He⁺ in a spherical cavity with a screening cloud and a Neumann wall: local-energy bounds

In atomic units, H = −½∇² − 2/r + 0.5 − (1/54)r² acts in the 3D continuum region r < 3, with ∂ψ/∂r = 0 at r = 3. The terms after the first two are the potential of a uniform cloud of charge −1 that fills the ball. Bound E, the lowest level with ℓ = 1, from both sides. Levels are counted within that sector.

Bounds are rounded outwards (lower ones down, upper ones up). Gaps come from the printed numbers.

Put r = 3x and write the radial function as r f(x). On 0 < x < 1,
  Hf = [−x f″ − 4f′ − (12 − 9x + 3x³)f]/(18x).
The boundary condition is f′(1) = −f(1). If f > 0 inside, E lies between the extremes of the local energy e = Hf/f (Barta). For e to stay finite, f needs f′(0) = −3f(0) (the cusp).

For f = a₀ + a₁x + a₂x² that means 3a₀ + a₁ = 0 and a₀ + 2a₁ + 3a₂ = 0, so f = 3 − 9x + 5x². It has a zero between 0 and 1/2, since f(1/2) = −1/4, and gives no bound.

Degree 4 allows:
  f = 7 − 21x + 32x² − 24x³ + 7x⁴,
  f′ = −21 + 64x − 72x² + 28x³,
  f″ = 64 − 144x + 84x²,
  18x·Hf = −5x − 141x² + 359x³ − 237x⁴ − 33x⁵ + 72x⁶ − 21x⁷,
  e = (−5 − 141x + 359x² − 237x³ − 33x⁴ + 72x⁵ − 21x⁶)/(126 − 378x + 576x² − 432x³ + 126x⁴).
Expand both polynomials in x^j(1 − x)^(6 − j):
j | numerator | denominator | ratio
0 | −5 | 126 | −0.040
1 | −171 | 378 | −0.452
2 | −421 | 576 | −0.731
3 | −311 | 612 | −0.508
4 | −75 | 396 | −0.189
5 | −4 | 126 | −0.032
6 | −6 | 18 | −0.333
The denominators are positive, so f has no other zero and e is a weighted mean of the ratios. Rows 2 and 5, rounded outwards, prove −0.731 ≤ E ≤ −0.031. Subdivision sharpens that to −0.459 ≤ E ≤ −0.039, with e least near x = 0.43.

Degree 7 does better:
  f = 25 − 75x + 125x² − 139x³ + 110x⁴ − 60x⁵ + 20x⁶ − 3x⁷,
  f′ = −75 + 250x − 417x² + 440x³ − 300x⁴ + 120x⁵ − 21x⁶,
  f″ = 250 − 834x + 1320x² − 1200x³ + 600x⁴ − 126x⁵,
  18x·Hf = −125x + 327x² − 362x³ + 54x⁴ + 255x⁵ − 153x⁶ − 114x⁷ + 153x⁸ − 60x⁹ + 9x¹⁰,
  e = (−125 + 327x − 362x² + 54x³ + 255x⁴ − 153x⁵ − 114x⁶ + 153x⁷ − 60x⁸ + 9x⁹)/(450 − 1350x + 2250x² − 2502x³ + 1980x⁴ − 1080x⁵ + 360x⁶ − 54x⁷).
Expand both polynomials in x^j(1 − x)^(9 − j):
j | numerator | denominator | ratio
0 | −125 | 450 | −0.2778
1 | −798 | 2700 | −0.2956
2 | −2246 | 7650 | −0.2936
3 | −3824 | 13248 | −0.2886
4 | −4461 | 15318 | −0.2912
5 | −3598 | 12240 | −0.2940
6 | −1954 | 6750 | −0.2895
7 | −693 | 2466 | −0.2810
8 | −152 | 540 | −0.2815
9 | −16 | 54 | −0.2963
Rows 9 and 0, rounded outwards, prove −0.2963 ≤ E ≤ −0.2777.

The next level in the sector is Δ ≈ 1.19 higher. Polynomials fitted to flatten e about a numerical solution's energy, checked exactly, give:
degree | lower | upper | gap/Δ | seconds
4 | −0.48 | −0.09 | 0.33 | 0.007
6 | −0.294 | −0.283 | 0.0092 | 0.01
8 | −0.28904 | −0.28892 | 1.0e-4 | 0.01
10 | −0.28898221 | −0.28898206 | 1.3e-7 | 0.02

At E ≈ −0.2890 the eigenfunction's series begins 1 − 3x + 5.02x² − 5.71x³ + 4.89x⁴ − 3.27x⁵, and f/25 begins 1 − 3x + 5x² − 5.56x³ + 4.4x⁴ − 2.4x⁵. The printed f of degree 7 has ⟨r⟩ ≈ 2.219, against 2.218 for the eigenfunction (both uncertified). Its bounds are 0.016 Δ apart, while its mean energy is only 8.3e-7 Δ above E (from unrounded values).

The sector's lowest level of H + g/r is concave in g, with slope ⟨1/r⟩. Local-energy bounds put it above −0.23920 at g = 0.1, above −0.33948 at g = −0.1 and below −0.28898 at g = 0. The two chords give 0.4978 ≤ ⟨1/r⟩ ≤ 0.5050.